Where Temple's bound loses for ¹Σ⁺, ³Σ⁺ and ³Π in He₄H₂⁸⁺ (line, R = 1.25 bohr)

Two electrons move in the continuum around fixed nuclei: He(1), H(1), He(2), He(3), He(4) and H(2) lie on a line in that order, with spacing R, where R = 1.25. In atomic units Ĥ = h₁ + h₂ + 1/r₁₂, with h = −∇²/2 − 2/r_He(1) − 1/r_H(1) − 2/r_He(2) − 2/r_He(3) − 2/r_He(4) − 1/r_H(2). Energies omit the nuclear repulsion, 3·2/1.25 + 2·4/1.25 + 2·2/2.5 + 2·4/2.5 + 2·2/3.75 + 4/3.75 + 1/5 + 4/5 + 2/6.25 ≈ 19.453. The point group is C∞v, of whose rotations about the z axis only multiples of 45° are used to sort the states. In each of the sectors ¹Σ⁺ (totally symmetric), ³Σ⁺ and ³Π (transforming like x), the levels are E₀ ≤ E₁ ≤ …, with each multiplet counted once. How is a trial function's residual spread over kinetic energy, and what does weighting it gain?

Bounds are rounded outwards (lower ones and ρ down, upper ones up), and gaps and percentages come from the printed numbers. Gaps, w and w·m are rounded up, and shares of ‖r‖² down.

Certified lower bounds on the levels of h include −6.761 (1σ), −5.974 (2σ), −5.186 (3σ), −4.819 (4σ), −4.020 (1π) and −3.420 (2π). Their sums bound the levels of Ĥ, as the repulsion is positive. Bazley's projection, 1/r₁₂ ≥ (Q r₁₂ Q)⁻¹ with Q spanned by the pairs of 27 orbitals, restores part of it:

sector | some low configurations without repulsion | Bazley's E₀ ≥ | Bazley's E₁ ≥
¹Σ⁺ | (1σ)² −13.522, 1σ 2σ −12.735, (2σ)² −11.948 | −12.594 | −11.807
³Σ⁺ | 1σ 2σ −12.735, 1σ 3σ −11.947, 1σ 4σ −11.580 | −12.169 | −11.434
³Π | 1σ 1π −10.781, 1σ 2π −10.181, 2σ 1π −9.994 | −10.167 | −9.698

For a normalized ψ of K symmetrized correlated Gaussians, λ = ⟨Ĥ⟩ is an upper bound and r = (Ĥ − λ)ψ is the residual. If λ < ρ ≤ E₁, then (Ĥ − E₀)(Ĥ − ρ) ≥ 0, which gives Temple's E₀ ≥ λ − ‖r‖²/(ρ − λ). Even with half its kinetic energy, h is certified to stay above −10.8. So with T the electrons' kinetic energy and any s > 0, Ĥ + c ≥ (T + s)/2 for c = 21.6 + s/2. Dividing the product by Ĥ + c discounts the residual's short wavelengths, and gives the weighted bound E₀ ≥ λ − μ(ρ + c)/(ρ − λ) for a certified μ ≥ 2⟨r|(T + s)⁻¹|r⟩. Both norms are rounded up far enough to cover the rounding of λ.

Both norms come from m(t) = ⟨r|exp(−tT)|r⟩, in which kinetic energies above about 1/t are damped: ‖r‖² = m(0), and μ must be at least 2∫exp(−st)m(t)dt over t > 0. That integrand is convex, so trapezoids overestimate it, and any μ ≥ Σ w·m will do. The weight w is exp(−st) times the lengths of the intervals beside t, with 2/s for the unbounded one. Each sector's first table has m for several bases, and that sum for the largest, all rounded up. Its second compares some smaller bases' gaps with their error, estimated by the height δ of their λ above the best one.

¹Σ⁺ has ρ = −11.807, s = 5 and c = 24.1:

t | m, K = 16 | m, K = 64 | m, K = 256 | w | w·m
0 | 5.91 | 2.11 | 0.390 | 2.00×10⁻⁵ | 7.80×10⁻⁶
2×10⁻⁵ | not computed | not computed | 0.0446 | 0.000100 | 4.46×10⁻⁶
0.0001 | not computed | 0.784 | 0.0165 | 0.000480 | 7.92×10⁻⁶
0.0005 | not computed | 0.319 | 0.00527 | 0.00190 | 1.01×10⁻⁵
0.002 | 1.61 | 0.122 | 0.00187 | 0.00941 | 1.76×10⁻⁵
0.01 | 0.562 | 0.0330 | 0.000505 | 0.0457 | 2.31×10⁻⁵
0.05 | 0.141 | 0.00648 | 8.13×10⁻⁵ | 0.148 | 1.21×10⁻⁵
0.2 | 0.0244 | 0.000799 | 7.95×10⁻⁶ | 0.203 | 1.62×10⁻⁶

The sum is at most 8.47×10⁻⁵. With μ = 8.49×10⁻⁵ and λ = −12.55277 the gap is 8.49×10⁻⁵·12.293/0.74577 ≤ 0.00140, against Temple's 0.390/0.74577 ≤ 0.523. So E₀ ∈ [−12.55417, −12.55277].

K | λ | δ | ‖r‖² | μ | Temple gap/δ | weighted gap/δ
2 | −11.968 | 0.585 | 11.1 | 0.618 | 118 | 81
4 | −12.268 | 0.285 | 9.99 | 0.354 | 76 | 33
8 | −12.426 | 0.127 | 8.43 | 0.189 | 107 | 30
16 | −12.507 | 0.0458 | 5.91 | 0.0790 | 184 | 30
32 | −12.542 | 0.0108 | 3.66 | 0.0214 | 461 | 33

³Σ⁺ has ρ = −11.434, s = 5 and c = 24.1:

t | m, K = 16 | m, K = 64 | m, K = 256 | w | w·m
0 | 6.50 | 2.15 | 0.398 | 2.00×10⁻⁵ | 7.96×10⁻⁶
2×10⁻⁵ | not computed | not computed | 0.0454 | 0.000100 | 4.54×10⁻⁶
0.0001 | not computed | 0.743 | 0.0157 | 0.000480 | 7.54×10⁻⁶
0.0005 | 3.32 | 0.279 | 0.00536 | 0.00190 | 1.02×10⁻⁵
0.002 | 1.64 | 0.116 | 0.00189 | 0.00941 | 1.78×10⁻⁵
0.01 | 0.447 | 0.0356 | 0.000493 | 0.0457 | 2.26×10⁻⁵
0.05 | 0.106 | 0.00713 | 7.93×10⁻⁵ | 0.148 | 1.18×10⁻⁵
0.2 | 0.0179 | 0.000833 | 8.10×10⁻⁶ | 0.203 | 1.65×10⁻⁶

The sum is at most 8.41×10⁻⁵. With μ = 8.41×10⁻⁵ and λ = −12.15991 the gap is 8.41×10⁻⁵·12.666/0.72591 ≤ 0.00147, against Temple's 0.398/0.72591 ≤ 0.549. So E₀ ∈ [−12.16138, −12.15991].

K | λ | δ | ‖r‖² | μ | Temple gap/δ | weighted gap/δ
2 | −11.533 | 0.627 | 11.4 | 0.761 | 184 | 155
4 | −11.868 | 0.292 | 10.8 | 0.350 | 85 | 35
8 | −12.034 | 0.126 | 8.71 | 0.188 | 115 | 31
16 | −12.120 | 0.0399 | 6.50 | 0.0648 | 237 | 30
32 | −12.149 | 0.0109 | 3.61 | 0.0198 | 463 | 32

³Π has ρ = −9.698, s = 5 and c = 24.1 (its Gaussians also reach ³Φ, which Bazley's bound puts above −9.421):

t | m, K = 16 | m, K = 64 | m, K = 256 | w | w·m
0 | 3.34 | 1.01 | 0.224 | 2.00×10⁻⁵ | 4.48×10⁻⁶
2×10⁻⁵ | not computed | not computed | 0.0313 | 0.000100 | 3.13×10⁻⁶
0.0001 | not computed | 0.333 | 0.0122 | 0.000480 | 5.86×10⁻⁶
0.0005 | not computed | 0.131 | 0.00488 | 0.00190 | 9.28×10⁻⁶
0.002 | 0.940 | 0.0590 | 0.00227 | 0.00941 | 2.14×10⁻⁵
0.01 | 0.293 | 0.0211 | 0.000853 | 0.0457 | 3.90×10⁻⁵
0.05 | 0.0830 | 0.00550 | 0.000212 | 0.148 | 3.14×10⁻⁵
0.2 | 0.0155 | 0.000819 | 2.95×10⁻⁵ | 0.203 | 5.99×10⁻⁶

The sum is at most 0.000121. With μ = 0.000121 and λ = −10.15104 the gap is 0.000121·14.402/0.45304 ≤ 0.00385, against Temple's 0.224/0.45304 ≤ 0.495. So E₀ ∈ [−10.15489, −10.15104].

K | λ | δ | ‖r‖² | μ | Temple gap/δ | weighted gap/δ
2 | −9.770 | 0.381 | 5.73 | 0.401 | 209 | 211
4 | −9.960 | 0.191 | 5.33 | 0.202 | 107 | 58
8 | −10.074 | 0.0770 | 4.44 | 0.103 | 153 | 51
16 | −10.123 | 0.0280 | 3.34 | 0.0448 | 281 | 54

At most 2.72 m(t) of ‖r‖² can lie at kinetic energies T < 1/t, so the rest lies higher. That share is shown for the largest basis, using a lower bound on its ‖r‖². The table also gives the factors by which the error and the two norms fall as K grows, and the enclosure's width relative to the ionization energy (the ion's ground energy, from a separate trial function, less this level's upper bound: −6.759 + 12.552 = 5.793 for ¹Σ⁺, −6.759 + 12.159 = 5.400 for ³Σ⁺, −6.759 + 10.151 = 3.392 for ³Π).

sector | share of ‖r‖² | K | δ falls by | μ by | ‖r‖² by | width | seconds for the largest basis
¹Σ⁺ | 1 − 2.72·0.0165/0.388 ≥ 88% at T > 10000 | 8 → 32 | 12 | 8.8 | 2.3 | 0.024% | 46
³Σ⁺ | 1 − 2.72·0.0157/0.396 ≥ 89% at T > 10000 | 8 → 32 | 12 | 9.5 | 2.4 | 0.027% | 42
³Π | 1 − 2.72·0.0122/0.223 ≥ 85% at T > 10000 | 4 → 16 | 6.8 | 4.5 | 1.6 | 0.11% | 79